Quantum Max Cut on a bipartite graph with 11 vertices and 21 edges

On 11 qubits, hᵢⱼ = (1 − SWAPᵢⱼ)/2 projects on a singlet. Bound the top eigenvalue λ of Σ hᵢⱼ over the 21 edges 1–2, 2–3, 2–5, 2–7, 2–9, 3–4, 3–6, 3–8, 3–11, 4–5, 4–9, 5–6, 5–8, 5–10, 6–7, 7–8, 7–10, 7–11, 8–9, 9–10, 9–11.

Bounds are rounded outwards (lower ones down, upper ones up). Percentages come from the printed bounds, and the share of λ that the cut achieves is rounded down.

Any state's score bounds λ from below. A maximum cut, {1,3,5,7,9} | {2,4,6,8,10,11}, takes every edge, and scores 21/2 as a product state. Singlets on the matching 1–2, 3–11, 5–10, 6–7, 8–9 leave 1/4 on the other edges, and score 5 + 16/4 = 9.

From above, a star of d edges has Σh ≤ (d+1)/2, so the positive parts of 2⟨h⟩ − 1 form a fractional matching. Its dual, yᵢ + yⱼ ≥ 1 with y = 1 on {1,3,5,7,9} (0 elsewhere), gives λ ≤ (21 + 5)/2 = 13.

Squares of Hermitian operators are nonnegative, and expand by h² = h and {hᵢⱼ, hᵢₖ} = (hᵢⱼ + hᵢₖ − hⱼₖ)/2. Images are under the 24 symmetries generated by (5 9)(6 11), (4 6)(7 9) and (3 5)(10 11).
  (8 − 5h₁,₂ − 2(h₂,₃ + h₂,₅ + h₂,₇ + h₂,₉))² = 64 − 35h₁,₂ − 17(h₂,₃ + h₂,₅ + h₂,₇ + h₂,₉) − 5(h₁,₃ + h₁,₅ + h₁,₇ + h₁,₉) − 2(h₃,₅ + h₃,₇ + h₃,₉ + h₅,₇ + h₅,₉ + h₇,₉), weight 8
  (3 − (h₂,₃ + h₃,₄ + h₃,₆ + h₃,₈ + h₃,₁₁))² = 9 − 3(h₂,₃ + h₃,₄ + h₃,₆ + h₃,₈ + h₃,₁₁) − 0.5(h₂,₄ + h₂,₆ + h₂,₈ + h₂,₁₁ + h₄,₆ + h₄,₈ + h₄,₁₁ + h₆,₈ + h₆,₁₁ + h₈,₁₁), weight 22, 4 images
  (8 − h₂,₃ − 3(h₃,₄ + h₃,₆ + h₃,₈ + h₃,₁₁))² = 64 − 9h₂,₃ − 24(h₃,₄ + h₃,₆ + h₃,₈ + h₃,₁₁) − 1.5(h₂,₄ + h₂,₆ + h₂,₈ + h₂,₁₁) − 4.5(h₄,₆ + h₄,₈ + h₄,₁₁ + h₆,₈ + h₆,₁₁ + h₈,₁₁), weight 9, 4 images
The weighted sum is ≥ 0, with constant 8×64 + 4×22×9 + 4×9×64 = 3608. Dropping non-edges, each coefficient of −h should reach 282:
  1–2: 8×35 = 280, short by 2
  2–3, 2–5, 2–7, 2–9: 8×17 + 22×3 + 9×9 = 283
  12 edges like 3–4: 22×3 + 9×24 = 282
  3–8, 5–8, 7–8, 8–9: 22×3 + 9×24 = 282
Since h ≤ 1, λ ≤ (3608 + 2)/282 < 12.8015.

Diagonalization certifies 12.55211 ≤ λ ≤ 12.55212. Measured from the lower end, the stars are 3.6% off and these squares 2.0%. At level k of a hierarchy, a semidefinite program finds the best sum of squares of degree-k polynomials in Paulis or swaps:
  Pauli level 1 (13 moments): λ ≤ 21.0001, 67% off
  swap level 1 (101 moments): λ ≤ 12.5812, 0.23% off
  Pauli level 2 (101 moments): λ ≤ 12.5704, 0.15% off
  swap level 1 plus products of two edges (339 moments, 0.5 s): λ ≤ 12.55212, <0.001% off

Uncertified ⟨h⟩ at swap level 1 (in brackets, the top eigenstate), for one edge of each symmetry class: 0.75 (0.74) on 1–2, 0.54 (0.54) on 2–3, 0.61 (0.61) on 3–4, 0.60 (0.59) on 3–8.

Total spin 11/2 scores 0. For each lower total spin S, the top eigenvalue, and its bound from swap level 1 with ⟨hS²⟩ = S(S+1)⟨h⟩ imposed:
  S = 9/2, irrep [10,1], dimension 11 − 1 = 10: x/2 ≈ 4.308, where x⁴ − 18x³ + 106x² − 232x + 132 = 0; bound 4.309
  S = 7/2, irrep [9,2], dimension 55 − 11 = 44: 7.747; bound 7.793
  S = 5/2, irrep [8,3], dimension 165 − 55 = 110: 10.332; bound 10.403
  S = 3/2, irrep [7,4], dimension 330 − 165 = 165: 12.046; bound 12.096
  S = 1/2, irrep [6,5], dimension 462 − 330 = 132: 12.552; bound 12.581
Only S = 1/2 has a bound reaching λ.

By the printed squares alone, the cut achieves 10.5/12.8015 ≥ 82.0% of λ.